Rotational levels of ²⁴Mg¹⁹F up to J = 80

For the ²Σ⁺ state of ²⁴Mg¹⁹F, with electron spin ignored, let ρ = r/(1.765 Å) > 0 be the scaled bond length and z = 1 − 1/ρ. At rotational quantum number J, in cm⁻¹,

H_J = 0.5105(−d²/dρ² + J(J + 1)/ρ²) + V, V = 243500z² − 245000z³ − 11000z⁴ − 261000z⁵ + 3200000z⁶.

The constant B = 0.5105 belongs to the reduced mass 10.601 u. V was fitted to CCSD(T)/def2-TZVPP energies from 1.54 to 2.18 Å (rms error 2 cm⁻¹ about its unrounded minimum) and made to keep a single well outside that range; the rounded numbers define H_J.

Bound the lowest eigenvalue E(J) for J ≤ 80, and the rotational constant B₀ = 0.5105⟨1/ρ²⟩ of the J = 0 state. All claims are about this model, not about experiment.

Bounds, including the coefficients of linear ones, the range of B₀'s percentage change and any figure marked "at least", are rounded outwards (lower ones down, upper ones up). Gaps and percentages come from the printed numbers.

By Sturm's theorem V ≥ 188100(z − 0.0003)² − 0.08 for all z < 1. The right side is Kratzer's potential, 188100/ρ² − 376087.1/ρ + 187987.1. Its 1/ρ² term joins the centrifugal one, leaving a Coulomb problem at any J. With g = 188100/0.5105 = 368462.292 and n = ½ + √(g + (J + ½)²),

E(J) ≥ 188100·0.9997²·(1 − g/n²) − 0.08.

At J = 0, n = 607.511155 and E ≥ 309.3; at J = 80, n = 612.825520 and E ≥ 3550.2. The curve 187000z², also under V and with its own g = 366307.542, gives a lower bound β on the next level when n is raised by 1.

Trial functions ρ^p exp(−bρ) have rational moments. For J = 0 take p = 691.76 and b = 690, so that (1383.52 − k)⟨zᵏ⁺¹⟩ = (3.52 − 2k)⟨zᵏ⟩ + k⟨zᵏ⁻¹⟩ and ⟨z⟩ = 0.00254, ⟨z²⟩ = 0.000726114, ⟨z³⟩ = 3.43×10⁻⁶, ⟨z⁴⟩ = 1.57×10⁻⁶, ⟨z⁵⟩ = 4.84×10⁻⁹ and ⟨z⁶⟩ = 5.68×10⁻⁹. The kinetic energy is 0.5105·690²/1382.52 = 175.801 and ⟨V⟩ = 176.809 − 0.841 − 0.017 − 0.001 + 0.018. The sum ε, rounded up below, is an upper bound, and with the variance σ² Temple's lower bound is ε − σ²/(β − ε).

J | Kratzer's bound | p | b | ε | σ² | β | Temple's bound
0 | 309.3 | 691.76 | 690 | 351.77 | 139 | 923.6 | 351.52
20 | 522.8 | 690.4 | 688 | 565.06 | 139 | 1136.1 | 564.81
40 | 1140.3 | 688.1 | 684 | 1182.47 | 139 | 1750.9 | 1182.21
60 | 2153.7 | 685 | 678 | 2197.73 | 137 | 2759.8 | 2197.48
80 | 3550.2 | 681.1 | 670 | 3600.48 | 133 | 4150.1 | 3600.23

At J = 80 the gap between the bounds, relative to the rotational energy 3249, is 1.5% with Kratzer's curve (200 ms) and 0.0077% with Temple's (90 ms, given β). Mixing in the powers ρ^(p−2) to ρ^(p+2) gives [3600.40944, 3600.40958], or 4.3×10⁻⁶% (4 ms, given β, p and b), and with ρ^(p−4) to ρ^(p+4) the gap is 3.1×10⁻⁸% (6 ms). Those nine functions give 351.703162 ≤ E(0) ≤ 351.703163, 564.989174 ≤ E(20) ≤ 564.989175, 1182.395120 ≤ E(40) ≤ 1182.395121, 2197.659145 ≤ E(60) ≤ 2197.659146 and 3600.409554 ≤ E(80) ≤ 3600.409555.

H_J is linear in λ = J(J + 1), so E is a minimum of linear functions and concave in λ. It lies above the chord from λ = 0 to 6480, and below the line given by the J = 0 trial function, whose ⟨1/ρ²⟩ is 1380²/(1383.52·1382.52). For all 81 values of J at once,

351.703 + 0.501343λ ≤ E(J) ≤ 351.77 + 0.508274λ.

At J = 40 (λ = 1640) this reads 1173.90552 ≤ E ≤ 1185.33936. The chord loses 8.5 there, against 42 for Kratzer's curve.

B₀ is the slope at λ = 0, so it lies between the slopes of the chords on either side. The operator is just as well defined for the unphysical λ = ±¼. Thirteen functions give E ≥ 351.576093963 at λ = −¼, E ≤ 351.703162244 at 0 and E ≥ 351.830230389 at ¼, so 0.50827258 ≤ B₀ ≤ 0.50827313. Zero-point motion thus changes the rotational constant of ²⁴Mg¹⁹F by −0.4364% to −0.4362%. Dunham's first-order estimate, with ω = 2√(0.5105·243500) and a₁ = −245000/243500 − 2, is B + 3B²(1 + a₁)/ω = 0.50827566, too high by at least 2.5×10⁻⁶.

Concavity also makes the rigid rotor E(0) + B₀λ an upper bound. Its certified excess, beside the usual centrifugal estimate (0.5105²/243500)λ², is:

J | excess | estimate
20 | [0.18847, 0.18871] | 0.1887953
40 | [2.87507, 2.87598] | 2.87859
60 | [14.3216, 14.3237] | 14.3369
80 | [44.8999, 44.9035] | 44.9410

At J = 80 the estimate is too high by at least 0.037.

Gaps and ratios use the printed bounds unless stated. Intermediate decimals and uncertified values are each rounded from full precision.